Five strictly correlated electrons in a row of three model atoms

On a continuous line, the density ρ is a sum of normalized peaks, with weights 2 for exp(−2|x|), 0.5 for exp(−|x − 3|) and 2.5 for exp(−2|x − 5|). Pairs at distance d repel with w = exp(−d/2). V is the least mean repulsion of any plan, a joint distribution of the five positions with density ρ.

Bounds on the repulsion are rounded outwards (lower ones down, upper ones up), but the terms of a sum to the nearest. Gaps come from the printed numbers.

Let N(x) be the mean number to the left of x. For falling, convex w, Seidl's plan is optimal (Colombo, De Pascale and Di Marino): draw t uniformly from (0, 1), and put the electrons where N(x) = t, t + 1, t + 2, t + 3 and t + 4. It keeps the count in every interval as steady as whole numbers allow. Here the electrons' territories meet at x = −0.01, 1.46, 4.59 and 5.13.

To bound its energy, cut t into K equal slices. Since w is convex, a pair's mean repulsion in a slice is at least w at its mean distance (Jensen), and at most the chord of w there, drawn across all distances that the positions' ranges allow (w at the least, if they are unbounded). For K = 5, with the chords from unrounded positions:
t | ranges of the positions | mean positions | repulsion ≥ | ≤
0 to 0.2 | −∞ to −0.82, −0.01 to 0.10, 1.46 to 2.73, 4.59 to 4.74, 5.13 to 5.24 | −1.332, 0.046, 2.137, 4.669, 5.181 | 0.5021 + 0.1765 + 0.0498 + 0.0385 + 0.3515 + 0.0991 + 0.0767 + 0.2820 + 0.2183 + 0.7741 ≥ 2.568 | 2.961
0.2 to 0.4 | −0.82 to −0.47, 0.10 to 0.24, 2.73 to 3.46, 4.74 to 4.86, 5.24 to 5.39 | −0.623, 0.169, 3.103, 4.801, 5.310 | 0.6730 + 0.1552 + 0.0664 + 0.0515 + 0.2306 + 0.0987 + 0.0765 + 0.4278 + 0.3317 + 0.7753 ≥ 2.886 | 2.924
0.4 to 0.6 | −0.47 to −0.26, 0.24 to 0.43, 3.46 to 4.05, 4.86 to 4.95, 5.39 to 5.59 | −0.36, 0.33, 3.78, 4.91, 5.48 | 0.7082 + 0.1262 + 0.0717 + 0.0539 + 0.1782 + 0.1013 + 0.0762 + 0.5684 + 0.4274 + 0.7520 ≥ 3.063 | 3.093
0.6 to 0.8 | −0.26 to −0.12, 0.43 to 0.74, 4.05 to 4.38, 4.95 to 5.03, 5.59 to 5.95 | −0.19, 0.57, 4.23, 4.99, 5.75 | 0.6839 + 0.1097 + 0.0750 + 0.0513 + 0.1604 + 0.1097 + 0.0750 + 0.6839 + 0.4677 + 0.6839 ≥ 3.100 | 3.125
0.8 to 1 | −0.12 to −0.01, 0.74 to 1.46, 4.38 to 4.59, 5.03 to 5.13, 5.95 to ∞ | −0.06, 1.03, 4.49, 5.08, 6.48 | 0.5798 + 0.1028 + 0.0765 + 0.0380 + 0.1773 + 0.1320 + 0.0655 + 0.7445 + 0.3697 + 0.4966 ≥ 2.782 | 3.161

Averaging over the slices, with the last upper bound standing for V in gap/V:
K | V ≥ | V ≤ | gap/V | time
1 | 2.80 | 4.79 | 69% | 0.01 s
2 | 2.85 | 3.54 | 24% | 0.02 s
5 | 2.8798 | 3.0528 | 6.0% | 0.04 s
20 | 2.8912 | 2.9160 | 0.86% | 0.1 s
100 | 2.8933 | 2.8965 | 0.11% | 0.6 s
500 | 2.89372 | 2.89415 | 0.015% | 3 s

The dual certificate is the Kantorovich potential u, whose slope at x is the leftward force from the other electrons when one is at x. With u(−∞) = 0, uncertified and from unrounded positions:
x | ρ | N(x) | the others | u′ | u
−2 | 0.038 | 0.020 | 0.0, 1.6, 4.6, 5.1 | 0.30 | 0.61
−1 | 0.28 | 0.140 | 0.1, 2.4, 4.7, 5.2 | 0.43 | 0.98
0 | 2.0 | 1.013 | −2.2, 1.5, 4.6, 5.1 | 0.16 | 1.44
1 | 0.31 | 1.899 | −0.1, 4.5, 5.1, 6.3 | −0.11 | 1.30
2 | 0.13 | 2.077 | −1.3, 0.0, 4.7, 5.2 | −0.05 | 1.22
3 | 0.30 | 2.270 | −0.7, 0.1, 4.8, 5.3 | 0.16 | 1.27
4 | 0.43 | 2.577 | −0.3, 0.4, 4.9, 5.6 | 0.40 | 1.55
5 | 2.5 | 3.716 | −0.2, 0.6, 4.3, 5.8 | −0.10 | 1.84
6 | 0.35 | 4.818 | −0.1, 0.8, 4.4, 5.0 | −0.60 | 1.27
7 | 0.050 | 4.973 | 0.0, 1.3, 4.6, 5.1 | −0.39 | 0.78

Moving the peaks, with their shapes fixed (K = 200):
centres | V ≥ | V ≤
0, 1.5, 2.5 | 4.3220 | 4.3238
0, 2.25, 3.75 | 3.4440 | 3.4456
0, 4.5, 7.5 | 2.3273 | 2.3285
0, 6, 10 | 2.0837 | 2.0849